14 + 2 + 3 unequal charges on the sphere S² with the Riesz repulsion 1/r²

19 classical particles lie on the unit sphere in ℝ³: 14 of kind A with charge q = 1, 2 of kind B with charge q = 2 and 3 of kind C with charge q = 10. A pair at chord distance r has the energy qq′ times 1/r². Enclose the lowest total energy E₀.

Bounds are rounded outwards (lower ones down, upper ones up). Unless stated otherwise, gaps come from the printed bounds.

With t = x·y = 1 − r²/2, two unit charges have f(t) = 1/(2 − 2t). The zonal polynomials of S² are P₁ = t, P₂ = (3t² − 1)/2, P₃ = (5t³ − 3t)/2, P₄ = (35t⁴ − 30t² + 3)/8, … By the addition theorem, Σ_ij z_i z_j P_k(t_ij) ≥ 0 for any weights z.

First take z = q. Then any h = Σ c_k P_k ≤ f with c₁, c₂, … ≥ 0 gives E₀ ≥ [2304c₀ − 322h(1)]/2, as Σq = 48 and Σq² = 322. That is the Delsarte–Yudin problem for M = 1152/161 ≈ 7.155 equal particles. If their low multipoles vanished, a particle's partners would have Σ t^j = M⟨t^j⟩ − 1, with the uniform average ⟨t^j⟩, that is −1, 1.3851, −1, 0.4311, … The best h of degree m touches f at the nodes t of their Gauss or Radau rule, with weights w, and proves 161 Σ w f. The table uses the unrounded t and w.
m | t (w) | f(t) | lower bound
1 | −0.162 (6.16) | 0.4301 | 426
2 | −1 (1.36), 0.075 (4.8) | 0.2500, 0.5404 | 472.0
3 | −0.789 (2.07), 0.155 (4.09) | 0.2795, 0.5915 | 482.2

A single h touches f at the same t for all pairs, whatever their charges. Instead give pairs of the kinds a and b their own h_ab = c_ab + Σ G_k[a, b] P_k ≤ f. If the matrices G_k are positive semidefinite, each multipole term T_k = ½ Σ_ij q_i q_j G_k[a_i, a_j] P_k(t_ij) is nonnegative, and E is a constant plus Σ_pairs qq′(f − h_ab) + Σ T_k. A certificate of degree 3, checked in interval arithmetic, is
h_AA = 0.7405 + 1.129 P₁ + 0.916 P₂ + 0.588 P₃
h_AB = 0.7481 + 1.059 P₁ + 0.816 P₂ + 0.462 P₃
h_AC = 0.6898 + 0.737 P₁ + 0.404 P₂ + 0.131 P₃
h_BB = 0.7463 + 0.994 P₁ + 0.729 P₂ + 0.365 P₃
h_BC = 0.6737 + 0.692 P₁ + 0.36 P₂ + 0.103 P₃
h_CC = 0.5829 + 0.482 P₁ + 0.179 P₂ + 0.03 P₃
The G_k pass an exact positivity test, with determinants 1.2×10⁻⁷, 1.5×10⁻⁶, 9.6×10⁻⁷. The constant is qq′c_ab for each pair, less ½q² Σ_k G_k[a, a] for each particle:
E₀ ≥ 91 × 0.7405 + 56 × 0.7481 + 420 × 0.6898 + 4 × 0.7463 + 120 × 0.6737 + 300 × 0.5829 − 7 × 2.633 − 4 × 2.088 − 150 × 0.691 = 527.2613.

Semidefinite programs give the best certificates. The middle columns are the dual optimum's nearest shell with at least 0.05 partners, as t (partners), and are uncertified.
degree | A around A | A around B | A around C | B around B | B around C | C around C | lower bound | seconds
1 | 0.082 (13) | 0.06 (14) | −0.112 (14) | 0.038 (1) | −0.138 (2) | −0.346 (2) | 434 | 0.1
2 | 0.42 (8.61) | 0.39 (9.01) | 0.147 (12.31) | 0.358 (1) | 0.102 (1.72) | −0.255 (1.36) | 493.3 | 0.2
3 | 0.636 (6.94) | 0.595 (6.2) | 0.271 (9.01) | 0.551 (1) | 0.206 (1.39) | −0.272 (1.66) | 527.8 | 0.3
5 | 0.749 (4.22) | 0.695 (3.35) | 0.371 (8.34) | 0.634 (1) | 0.271 (1.33) | −0.291 (0.94) | 548.94 | 0.4
7 | 0.788 (2.42) | 0.722 (4.64) | 0.434 (7.84) | 0.644 (0.59) | 0.282 (0.63) | −0.495 (2) | 556.13 | 0.5
12 | 0.783 (2.43) | 0.728 (4.51) | 0.444 (7.57) | 0.655 (0.55) | 0.304 (0.58) | −0.493 (2) | 556.54 | 1.1
20 | 0.782 (2.44) | 0.728 (4.48) | 0.444 (7.55) | 0.655 (0.56) | 0.301 (0.6) | −0.493 (2) | 556.55 | 1.9

The best of 800 numerical descents (point group Cs) has its nearest pairs in these ranges (up to four in a row).
pairs | t (partners) | energy of all such pairs
A around A | 0.82 to 0.72 (2.71), 0.52 (0.14), 0.42 to 0.12 (3), 0.02 (0.29) | 76.291
A around B | 0.75 to 0.69 (4), 0.22 (1), 0.13 (1), 0.04 (1) | 44.213
A around C | 0.51 to 0.38 (6.67), −0.06 to −0.18 (3.67), −0.37 (0.67), −0.52 (0.67) | 267.084
B around B | 0.19 (1) | 2.469
B around C | 0.34 (0.67), 0.22 (0.67), −0.76 (0.67) | 66.979
C around C | −0.48 to −0.49 (2) | 100.940
So 556.55 ≤ E₀ ≤ 557.98. Relative to the upper bound, the gap is 14% with a single h of degree 3, and with matrices 22% at degree 1, 12% at 2, 5.4% at 3, 1.6% at 5, 0.33% at 7, 0.26% at 12 and 0.26% at 20.

From unrounded values, the last gap comes from f − h on BC pairs (16%), f − h on AC pairs (16%), f − h on AA pairs (13%), T₂ (8%) and other terms, each no larger (47% in all). In the degree-20 certificate, the top eigenvectors of G₁, G₂, …, times the charges, weight a C 5.53, 3.52, 1.71, 0.2, −0.86, −1.34, −1.12, −0.06 times as much as an A, against the charge ratio 10.